Hydrogen in a hard sphere with a trigonal field

In atomic units and without spin, H = ½p² − 1/r + 20(x³ − 3xy²) in the continuum ball r < 1, with ψ = 0 at its wall. Enclose E, the lowest level with L_z ≡ 0 mod 3, even parity in y and even parity in z. Levels are counted within that sector.

Bounds are rounded outwards (lower ones and floors down, upper ones up). Gaps come from the printed numbers.

Split off U = 20(x³ − 3xy²), which is at least −20 in the ball. The rest separates, and local energies bound its first levels:
level | orbital (m) | at least | with U = −20
1 | 1s | 2.37 | −17.63
2 | 3d (0) | 14.96 | −5.04
3 | 2s | 16.57 | −3.43
4 | 4f (3) | 22.89 | 2.89
5 | 5g (0) | 32.03 | 12.03
6 | 4d (0) | 39.31 | 19.31

Try f = (1 − r)Y(0, 0), where Y(ℓ, m) are normalized spherical harmonics with Condon–Shortley signs, taken real and going as cos mφ.
  (x³ − 3xy²)Y(0, 0) = r³[−(2√70/35)Y(3, 3)], and ⟨r³⟩ = 5/28.
With ⟨½p²⟩ = 5 and ⟨1/r⟩ = 5/2, E ≤ 5 − 2.5 ≤ 2.50, and the variance is 9.291. Temple's bound E ≥ ⟨H⟩ − variance/(ρ − ⟨H⟩) needs a floor ρ under level 2 but above ⟨H⟩, and −5.04 is too low.

To raise it, replace U by sU − 20(1 − s), so that every level rises with s. A floor ρ for one level then stays valid at larger s. There, each negative root of (H − ρ)v = μ(H − ρ)²v in a basis gives a floor ρ + 1/μ for one of the levels below (Lehmann). With 123 polynomials, and each s chosen beforehand from their Ritz values:
s | floor used | new floors, from level 1 | seconds, given the matrices
0.35 | 19.31 for level 6 | −10.66, 1.86, 3.43, 10.03, 18.94 | 0.006
0.75 | 18.94 for level 5 | −2.75, 9.42, 11.11, 18.46 | 0.005
1 | 18.46 for level 4 | 2.16, 13.92, 15.93 | 0.005
With ρ = 13.92 as the floor for level 2, the single function f gives about 2.500 − 9.291/11.42, so E ≥ 1.68. Three orthogonal functions, each normalized, do better:
function | row of H | row of H² | coefficient
(1 − r)Y(0, 0) | 2.500, 1.323, −2.354 | 15.541, 47.016, −74.444 | 20
(1 − r)(r − 1/2)Y(0, 0) | 1.323, 17.500, −3.114 | 47.016, 459.935, −172.048 | −2
r³(1 − r)Y(3, 3) | −2.354, −3.114, 26.125 | −74.444, −172.048, 1116.977 | 1
That mixture has ⟨H⟩ ≈ 908.581/405 ≈ 2.243, ⟨H²⟩ ≈ 3122.269/405 ≈ 7.709 and variance 2.68, so 2.01 ≤ E ≤ 2.25.

Lehmann's lower bound is Temple's for the best mixture. Here it and Ritz's upper bound use polynomials in r, x, y and z that vanish at the wall, and Δ ≈ 11.8 is the distance to level 2.
degree | functions | Lehmann from 13.92 | Ritz | gap/Δ | seconds, given the matrices
1 | 1 | 1.68 | 2.51 | 0.070 | 0.003
2 | 2 | 1.96 | 2.39 | 0.036 | 0.003
3 | 4 | 2.02 | 2.38 | 0.031 | 0.003
4 | 7 | 2.137 | 2.189 | 0.0044 | 0.003
5 | 11 | 2.1551 | 2.1644 | 7.9e-4 | 0.004
7 | 23 | 2.16063 | 2.16144 | 6.9e-5 | 0.003
9 | 41 | 2.160837 | 2.160883 | 3.9e-6 | 0.004
11 | 67 | 2.1608673 | 2.1608695 | 1.9e-7 | 0.006
The first floor, −5.04, is below E itself.

The best function has ⟨x³ − 3xy²⟩ ≈ −0.0226 (f has 0), and its largest weights are 0.9887 on Y(0, 0), 0.0108 on Y(3, 3), 4.0e-4 on Y(2, 0), 5.3e-5 on Y(6, 6) and 1.4e-5 on Y(4, 0) (uncertified).

Scaling the applied field:
factor | steps in s | level 2's floor before | after | lower | upper
0.1 | 1 | 12.96 | 14.26 | 2.3719 | 2.3720
0.3 | 1 | 8.96 | 14.89 | 2.3558 | 2.3559
0.7 | 2 | 0.96 | 14.50 | 2.2728 | 2.2729
1 | 3 | −5.04 | 13.92 | 2.1608 | 2.1609
1.3 | 6 | −11.04 | 13.11 | 1.9976 | 1.9978